A particle in a wavy disc with the harmonics 2, 3 and 6

A hard wall follows (0.6ρ cos t, ρ sin t), with ρ = 1 − 0.15 cos 2t + 0.05 cos 3t − 0.02 cos 6t. Bound the lowest eigenvalue λ of the continuum −∇² inside.

Bounds, including those on the sums u and v, are rounded outwards (lower ones down, upper ones up). Percentages come from the printed bounds.

The area is 0.60762π, so Faber–Krahn gives λ ≥ 9.517. In polar coordinates, these two sums solve −∇²ψ = k²ψ exactly, for k = 3.48 and 3.64:

u = J₀(3.48r) + 0.08 J₁(3.48r) cos θ − 1.1 J₂(3.48r) cos 2θ + 0.25 J₃(3.48r) cos 3θ − 0.34 J₄(3.48r) cos 4θ + 0.26 J₅(3.48r) cos 5θ − 3.9 J₆(3.48r) cos 6θ
v = J₀(3.64r) + 0.12 J₁(3.64r) cos θ − 1.1 J₂(3.64r) cos 2θ + 0.21 J₃(3.64r) cos 3θ − 0.36 J₄(3.64r) cos 4θ + 0.27 J₅(3.64r) cos 5θ − 2.4 J₆(3.64r) cos 6θ

Along the part of the wall that symmetry doesn't repeat, with each term rounded to four decimals and left out if that gives zero:

t | r, θ | u on the wall | v on the wall
0° | 0.528, 0.0° | 0.3182 + 0.0465 − 0.3466 + 0.0260 − 0.0085 + 0.0012 − 0.0029 = 0.0339 | 0.2691 + 0.0697 − 0.3685 + 0.0245 − 0.0106 + 0.0016 − 0.0023 = −0.0165
15° | 0.575, 24.1° | 0.2239 + 0.0421 − 0.2590 + 0.0099 + 0.0013 − 0.0009 + 0.0038 = 0.0211 | 0.1712 + 0.0624 − 0.2738 + 0.0092 + 0.0016 − 0.0012 + 0.0030 = −0.0276
30° | 0.681, 43.9° | 0.0174 + 0.0303 − 0.0180 − 0.0321 + 0.0209 − 0.0031 + 0.0014 = 0.0168 | −0.0386 + 0.0434 − 0.0188 − 0.0297 + 0.0258 − 0.0039 + 0.0011 = −0.0207
45° | 0.795, 59.0° | −0.1719 + 0.0173 + 0.2461 − 0.0666 + 0.0195 + 0.0034 − 0.0287 = 0.0191 | −0.2226 + 0.0233 + 0.2500 − 0.0609 + 0.0238 + 0.0043 − 0.0225 = −0.0046
60° | 0.921, 70.9° | −0.3216 + 0.0068 + 0.4177 − 0.0724 − 0.0128 + 0.0147 − 0.0263 = 0.0061 | −0.3554 + 0.0078 + 0.4097 − 0.0648 − 0.0154 + 0.0182 − 0.0204 = −0.0203
75° | 1.071, 80.9° | −0.4005 + 0.0005 + 0.4424 − 0.0474 − 0.0654 + 0.0190 + 0.0783 = 0.0269 | −0.4019 − 0.0005 + 0.4057 − 0.0411 − 0.0769 + 0.0233 + 0.0600 = −0.0314
90° | 1.170, 90.0° | −0.3915 + 0.3804 − 0.0992 + 0.2082 = 0.0979 | −0.3678 + 0.3227 − 0.1145 + 0.1579 = −0.0017
105° | 1.140, 99.1° | −0.3991 + 0.0007 + 0.3887 + 0.0493 − 0.0755 − 0.0239 + 0.1061 = 0.0463 | −0.3831 + 0.0023 + 0.3392 + 0.0420 − 0.0876 − 0.0290 + 0.0807 = −0.0355
120° | 1.013, 109.1° | −0.3834 − 0.0033 + 0.3937 + 0.0820 − 0.0166 − 0.0214 − 0.0428 = 0.0082 | −0.3985 − 0.0023 + 0.3723 + 0.0721 − 0.0197 − 0.0264 − 0.0330 = −0.0355
135° | 0.854, 121.0° | −0.2501 − 0.0144 + 0.2513 + 0.0759 + 0.0243 − 0.0046 − 0.0420 = 0.0404 | −0.2944 − 0.0184 + 0.2516 + 0.0687 + 0.0294 − 0.0057 − 0.0328 = −0.0016
150° | 0.681, 136.1° | 0.0174 − 0.0303 − 0.0180 + 0.0321 + 0.0209 + 0.0031 + 0.0014 = 0.0266 | −0.0386 − 0.0434 − 0.0188 + 0.0297 + 0.0258 + 0.0039 + 0.0011 = −0.0403
165° | 0.530, 155.9° | 0.3145 − 0.0425 − 0.2325 − 0.0080 + 0.0009 + 0.0006 + 0.0024 = 0.0354 | 0.2652 − 0.0636 − 0.2471 − 0.0076 + 0.0012 + 0.0008 + 0.0019 = −0.0492
180° | 0.468, 180.0° | 0.4390 − 0.0458 − 0.2905 − 0.0190 − 0.0054 − 0.0007 − 0.0014 = 0.0762 | 0.3960 − 0.0694 − 0.3109 − 0.0180 − 0.0068 − 0.0009 − 0.0011 = −0.0111

A fine grid with a bound on the second derivative proves u ≥ 0.0035 and v ≤ −0.0013 on the whole wall. As v(0) = 1, a nodal domain of v lies inside, so λ ≤ 3.64² = 13.2496. If u were negative somewhere inside, that nodal domain would have the level 3.48², and so by Faber–Krahn an area of at least 0.4775π. For r ≤ 0.4, |Jₘ(x)| ≤ (x/2)ᵐ/m! gives u ≥ J₀(1.392) − 0.341 > 0. The remaining area 0.44762π is too small. So u is positive, and by Barta λ ≥ 3.48² = 12.1104. Linear programs for the coefficients, which must leave a margin for the gaps in the grid, give:

highest order | lower | upper | gap/upper | time
0 | 4.18 | none found | – | 0.2 s
1 | 4.22 | none found | – | 0.3 s
2 | 11.7 | 14.0 | 16% | 0.4 s
4 | 12.0 | 13.5 | 11% | 0.5 s
7 | 12.39 | 13.09 | 5.3% | 0.8 s
11 | 12.61 | 12.82 | 1.6% | 1.1 s
17 | 12.65 | 12.79 | 1.1% | 1.8 s

The best lower bound, 12.65, beats Faber–Krahn by 33%.